Casimir inequalities for the spin-1 Heisenberg branched chain

Each cell n ∈ ℤ has spins aₙ, bₙ and cₙ of length 1 (ħ = 1), and

H = Σₙ [4 (aₙ·cₙ + cₙ·aₙ₊₁) + 3 aₙ·bₙ].

Bound the ground-state energy per cell, e, in exact rationals by adding angular momenta.

Bounds and percentage ranges are rounded outwards (lower ends down, upper ends up), but a fraction's decimal after ≈ is rounded to the nearest. The gap and percentages come from the printed bounds.

Averaged over n, let x = ⟨aₙ·cₙ + cₙ·aₙ₊₁⟩/2 and y = ⟨aₙ·bₙ⟩, so that e = 8x + 3y. A block here is two groups of spins, with one coupling inside each and one between them. The pairs in a group of total length A add up to [A(A + 1) − Σs(s + 1)]/2, and groups of lengths A ≥ B have a scalar product in [−B(A + 1), AB]. A block's lowest level, averaged over its images under the lattice's symmetries, is a linear inequality on the means, and a linear program combines these.

Single bonds give x ≥ −2 and y ≥ −2, so e ≥ −16 − 6 = −22.

Blocks of three spins:
- c₁·(a₁ + a₂) ≥ −1×(2 + 1), so x ≥ −3/2 (the last optimum had −2).
- a₁·(b₁ + c₁) ≥ −1×(2 + 1), so x + y ≥ −3 (was −4).
Then e = 5x + 3(x + y) ≥ −15/2 − 9 = −33/2 = −16.5. An optimal point is x = −3/2, y = −3/2.

Blocks of four spins:
- a₂·(c₁ + b₂ + c₂) ≥ −1×(3 + 1), so 2x + y ≥ −4 (was −9/2).
Then e = 2x + 3(2x + y) ≥ −3 − 12 = −15. An optimal point is x = −3/2, y = −1. Such blocks of five or six gain nothing in x and y alone.

All two-group blocks of up to six among seven consecutive spins (ordered a₁, b₁, c₁, a₂, …), with 13 unknowns, stay at −15.

From above, take products of blocks in which two groups at full length are coupled to their least total spin. The projection theorem gives the moments, and a bond between blocks has their product. Periods of 1, 2 and 3 cells were searched.
- Single spins, repeated every cell: point a₁ up and b₁, c₁ down. Then x = −1 and y = −1, so e ≤ −11.
- Pairs: nothing lower was found.
- Up to five spins, repeated every two cells: couple c₁ + b₂ + c₂ (spin 3) with a₂ to total spin 2, pointing down, so that, for example, ⟨c₁·a₂⟩ = −4/3, ⟨cᶻ₁⟩ = −8/9 and ⟨aᶻ₂⟩ = 2/3; point a₁ up and b₁ down. Then x = (−2×4/3 − 2×8/9)/4 = −10/9 and y = (−1 − 4/3)/2 = −7/6, so e ≤ −223/18 ≈ −12.3889.

Numerically, locally translation-invariant density matrices on 7 spins certify e ≥ −14.267 (0.4 s for the best cluster tried), and a matrix-product state of bond dimension 32 certifies e ≤ −14.167 (0.7 s). The gap between the rational bounds −15 and −223/18 is 2.61, about 18% of |e| ≈ 14.167. By the numerical bounds, the rational lower bound's own error is 28 to 32% of that gap.

The matrix-product state has x = −1.279 and y = −1.312 (uncertified). Its excess over −15 is the sum of each inequality's slack times its multiplier:

inequality | slack | multiplier | product
x ≥ −3/2 | 0.221 | 2 | 0.442
2x + y ≥ −4 | 0.130 | 3 | 0.390

These products, from the rounded means, add up to 0.832.

With coupling J on the y bonds, e = 8x + Jy. The inequalities above give:

J | optimal x, y | e ≥
0 to 4 | −3/2, −1 | −12 − J
4 to 16 | −1, −2 | −8 − 2J